Three proposed lower bounds for three attracting masses, 3, 7 and 7

In the 3D continuum (ħ = 1), three particles with masses 3, 7 and 7 have
H = p₁²/6 + p₂²/14 + p₃²/14 − 5/r₁₂ − 2/r₁₃ − 3/r₂₃.
E is the bottom of the spectrum at zero total momentum, with no exchange symmetry imposed.
Test these claims.
(a) With reduced masses 2.1, 2.1 and 7/2, no pair can lie below its own ground state, so E ≥ −105/4 − 4.2 − 63/4.
(b) The local energy of exp(−21r₁₂/2 − 4.2r₁₃ − 21r₂₃/2) is −46.2 − 14.7·cos θ₁ − (63/4)·cos θ₂ − 6.3·cos θ₃, with θᵢ the angle at i. A triangle's cosines sum to at most 3/2, at 60°, so E ≥ −46.2 − (14.7 + 63/4 + 6.3)/2.
(c) Pair 12 has at least −105/4, and particle 3, with reduced mass 70/17, is bound best when the pair is one point, so E ≥ −105/4 − (70/17)·5²/2.

Final and intermediate bounds are rounded outwards (lower ones down, upper ones up) unless marked otherwise, with their coefficients rounded in the safe direction. Gaps come from the printed bounds.

1. A trial state. Any state's mean energy bounds E from above. Put r₁₂ = x + y, r₁₃ = x + z, r₂₃ = y + z, with volume r₁₂r₁₃r₂₃ dx dy dz. For the weight exp(−αx − βy − γz), let Π = αβγ. In units of 1/Π³, the overlap (the integral of 1) is 2(α + β + γ)(αβ + αγ + βγ) − 4Π, and the integral of 1/r₁₂ is 2α²β² + (α + β + γ)Π. By parts, ψ = e^(−F) has ⟨p²⟩ = ⟨∇²F⟩/2. Take ψ = exp(−2r₁₂ − r₁₃ − 5r₂₃/2).
ψ² has (α, β, γ) = (6, 9, 7), Π = 378 and overlap 2·22·159 − 4·378 = 5484. 1/r₁₂ gives 2·54² + 8316 = 14148, 1/r₁₃ gives 2·42² + 8316 = 11844 and 1/r₂₃ gives 2·63² + 8316 = 16254.
Then p₁² gives 2·14148 + 11844 = 40140, p₂² gives 2·14148 + (5/2)·16254 = 68931 and p₃² gives 11844 + (5/2)·16254 = 52479. The kinetic energy is (1/6)·40140 + (1/14)·68931 + (1/14)·52479 = 107535/7 and the net attraction is 5·14148 + 2·11844 + 3·16254 = 143190.
Multiplying the exponents by λ gives ⟨H⟩ ≤ 2.8013λ² − 26.110λ. At λ ≈ 4.660, E ≤ −26.110²/(4·2.8013) ≤ −60.84.

2. A bound that holds. Each of these momenta is conjugate to its pair's separation, and is squared using p₁ + p₂ + p₃ = 0:
k₁₂ = 0.7p₁ − 0.3p₂, k₁₂² = 0.7p₁² + 0.3p₂² − 0.21p₃²
k₁₃ = 0.6p₁ − 0.4p₃, k₁₃² = 0.6p₁² − 0.24p₂² + 0.4p₃²
k₂₃ = p₂/3 − 2p₃/3, k₂₃² = −2p₁²/9 + p₂²/3 + 2p₃²/3
The kinetic energy is at least 0.191k₁₂² + 0.0953k₁₃² + 0.11k₂₃², term by term:
p₁²: 0.7·0.191 + 0.6·0.0953 − (2/9)·0.11 ≤ 1/6
p₂²: 0.3·0.191 − 0.24·0.0953 + (1/3)·0.11 ≤ 1/14
p₃²: −0.21·0.191 + 0.4·0.0953 + (2/3)·0.11 ≤ 1/14
As ak² − g/r ≥ −g²/(4a), E ≥ −(25/0.191 + 4/0.0953 + 9/0.11)/4 ≥ −63.68.

3. The claims.
(a) comes to −46.2, and is false: the trial state lies at least 14.64 below it. At zero total momentum the pairs' kinetic energies add up to the total only with the weights (mᵢ + mⱼ)/17, which are 10/17, 10/17 and 14/17.
(b) comes to −64.57 (rounded up). That's true, as E ≥ −63.68, but the argument fails. With unequal weights the equilateral triangle isn't the worst: the cosine terms reach 63/4 + 14.7 − 6.3 = 24.15, not 18.38.
(c) comes to −77.73 (rounded down), and is sound. In Jacobi coordinates the kinetic energy has no cross term, and at fixed r₁₂ the outer part can be shared as 2 : 3 between two atoms.

Result: −63.68 ≤ E ≤ −60.84. Relative to the trial state's total binding, 60.84, the gaps are 4.7% (shared kinetic energy) and 27.8% (claim (c)).